Building a superpotential for a charge with two screening lengths, one function at a time

In the continuum in three dimensions, H = −½∇² + V(r) in atomic units, with V(r) = −(30e^(−r) + 10e^(−10r))/r. Bound the lowest level E with ℓ = 0 and with ℓ = 1 by factorizing H. Errors are relative to the binding energy.

Bounds are rounded outwards (lower ones down, upper ones up). Errors come from the printed numbers, unless stated otherwise; those marked "under" are worst cases, rounded up.

For ℓ = 0 and any φ(r), let A = d/dr − 1/r + φ. On reduced radial functions H = ½A†A + L, where L = V + ½(φ′ + 2φ/r − φ²), so E ≥ inf L (Barta), as A†A ≥ 0. If the solution of Au = 0 has a finite norm and energy, it gives the upper bound ⟨L⟩. Maximizing inf L is a convex problem. Of 27 candidate terms, each step adds the one that does best and can be rounded and proved in interval arithmetic, with near ties going to the shorter formula. A few of the others, picked by rank, are compared with it, using unrounded and uncertified optima. The tables give each step's bounds, L at a few radii, and the time to round and prove the lower bound. Errors are measured from the middle of the node count's interval.

1. Alone, a constant leaves an error of 17%. Using 1/(0.1 + r) instead would make it 1.4 times as large, and using e^(−10r) instead would make it 1.7 times as large. With φ = 40, L = 40/r − 800 − 30e^(−r)/r − 10e^(−10r)/r ≥ −800, tightest at r = ∞. Here u = r exp(−40r).
2. Adding 1/(0.1 + r) removes 95% of the error. That gain would be 98% as large with e^(−10r), 56% with 1/r and under 1% with r e^(−400r²). With φ = 37.2 + 0.32/(0.1 + r), L = 37.2/r − 691.92 + 0.32/(r(0.1 + r)) − 11.904/(0.1 + r) − 0.2112/(0.1 + r)² − 30e^(−r)/r − 10e^(−10r)/r ≥ −692.4, tightest at r ≈ 0.023 and ∞. Here u = r (0.1 + r)^(−0.32) exp(−37.2r).
3. Adding e^(−20r) removes 98% of the error. That gain would be 99% as large with r e^(−10r), 91% with r e^(−100r²) and under 1% with 1/r. With φ = 37 + 0.472/(0.1 + r) − 1.7028e^(−20r), L = 37/r − 684.5 + 0.472/(r(0.1 + r)) − 17.464/(0.1 + r) − 0.347392/(0.1 + r)² − 30e^(−r)/r − 10e^(−10r)/r − 1.7028e^(−20r)/r + 80.0316e^(−20r) + 0.8037216e^(−20r)/(0.1 + r) − 1.44976392e^(−40r) ≥ −686.81, tightest at r ≈ 0.013 and 0.057.
4. Adding r e^(−100r²) removes 70% of the error. That gain would be 85% as large with r/(0.0004 + r²). With φ = 37.059 + 0.494/(0.1 + r) − 1.993e^(−20r) − 2.52r e^(−100r²), φ′ = −49.4/(1 + 10r)² + 39.86e^(−20r) + (504r² − 2.52)e^(−100r²) and L ≥ −686.722, tightest at r ≈ 0.044.
5. Adding r/√(0.0025 + r²) removes 95% of the error. That gain would be 82% as large with r/(0.0025 + r²). With φ = 37.106 + 0.528/(0.1 + r) − 2.38556e^(−20r) − 2.43r e^(−100r²) − 0.18653r/√(0.0025 + r²), φ′ = −52.8/(1 + 10r)² + 47.7112e^(−20r) + (486r² − 2.43)e^(−100r²) − 3.7306/(1 + 400r²)^(3/2) and L ≥ −686.6857, tightest at r ≈ 0.024, 0.051 and 0.10.

A validated node count gives −686.683625 < E < −686.683624.
step | lower | error | upper | error | L(0.004) | L(0.017) | L(0.034) | L(0.06) | L(0.1) | time
1 | −800 | 17% | −686.602 | 0.012% | −672 | −678 | −686 | −696 | −708 | 10 ms
2 | −692.4 | 0.83% | −686.668 | 0.0023% | −628.7 | −691.2 | −690.4 | −683.6 | −677.0 | 60 ms
3 | −686.81 | 0.018% | −686.683574 | 7.4×10⁻⁶% | −685.15 | −686.77 | −686.70 | −686.80 | −686.10 | 0.1 s
4 | −686.722 | 0.0056% | −686.6836239 | under 2×10⁻⁷% | −686.302 | −686.688 | −686.706 | −686.683 | −686.598 | 0.3 s
5 | −686.6857 | 0.00030% | −686.6836241 | under 2×10⁻⁷% | −686.6772 | −686.6844 | −686.6847 | −686.6846 | −686.6851 | 0.4 s

Refitting without one term multiplies the final unrounded error by 4300 (a constant), 720 (1/(0.1 + r)), 210 (e^(−20r)), 42 (r e^(−100r²)) and 18 (r/√(0.0025 + r²)). At step 3 the dual optimum (uncertified), the lowest-energy distribution that these terms can't rule out, puts probabilities 0.452 and 0.548 at r ≈ 0.0151 and 0.0574. Its ⟨r⟩ ≈ 0.0383 and ⟨V⟩ ≈ −1470 compare with the true 0.0379 and −1470.

For ℓ = 1, L = V + ½(φ′ + 4φ/r − φ²).

1. Alone, 1/(0.5 + r) leaves an error of 11%. Using e^(−2r) instead would make it 1.3 times as large, and using 1/√r instead would make it 4.6 times as large. With φ = 11/(0.5 + r), L = 22/(r(0.5 + r)) − 66/(0.5 + r)² − 30e^(−r)/r − 10e^(−10r)/r ≥ −126, tightest at r ≈ 0.092. Here u = r² (0.5 + r)⁻¹¹.
2. Adding r/(0.25 + r²) removes 98% of the error. That gain would be about as large with r/√(0.25 + r²). With φ = 10.04/(0.5 + r) + 5.03r/(0.25 + r²), L = 20.08/(r(0.5 + r)) + 12.575/(0.25 + r²) − 55.4208/(0.5 + r)² − 50.5012r/((0.5 + r)(0.25 + r²)) − 30e^(−r)/r − 17.68045r²/(0.25 + r²)² − 10e^(−10r)/r ≥ −114.23, tightest at r ≈ 0.063 and 0.16. Here u = r² (0.5 + r)^(−10.04) (0.25 + r²)^(−2.515).
3. Adding r/√(0.25 + r²) removes 46% of the error. That gain would be 96% as large with r e^(−4r²). With φ = 10.07/(0.5 + r) + 2r/(0.25 + r²) + 5.81r/√(0.25 + r²), φ′ = −40.28/(1 + 2r)² − 8(1 + 2r)(2r − 1)/(1 + 4r²)² + 11.62/(1 + 4r²)^(3/2) and L ≥ −114.09, tightest at r ≈ 0.081 and 0.20.

A validated node count gives −113.92855 < E < −113.92854.
step | lower | error | upper | error | L(0.03) | L(0.075) | L(0.13) | L(0.2) | L(0.4) | time
1 | −126 | 11% | −112.0 | 1.7% | −69 | −124 | −121 | −107 | −71 | 30 ms
2 | −114.23 | 0.26% | −113.915 | 0.012% | −113.32 | −114.18 | −114.18 | −114.05 | −104.28 | 90 ms
3 | −114.09 | 0.14% | −113.9272 | 0.0012% | −111.59 | −114.08 | −114.01 | −114.09 | −110.41 | 0.1 s

At step 3 the dual optimum (uncertified), the lowest-energy distribution that these terms can't rule out, puts probabilities 0.53 and 0.47 at r ≈ 0.0762 and 0.206. Its ⟨r⟩ ≈ 0.137 and ⟨V⟩ ≈ −284 compare with the true 0.137 and −284.

These factorizations alone put the excitation energy between 572.59 and 572.76.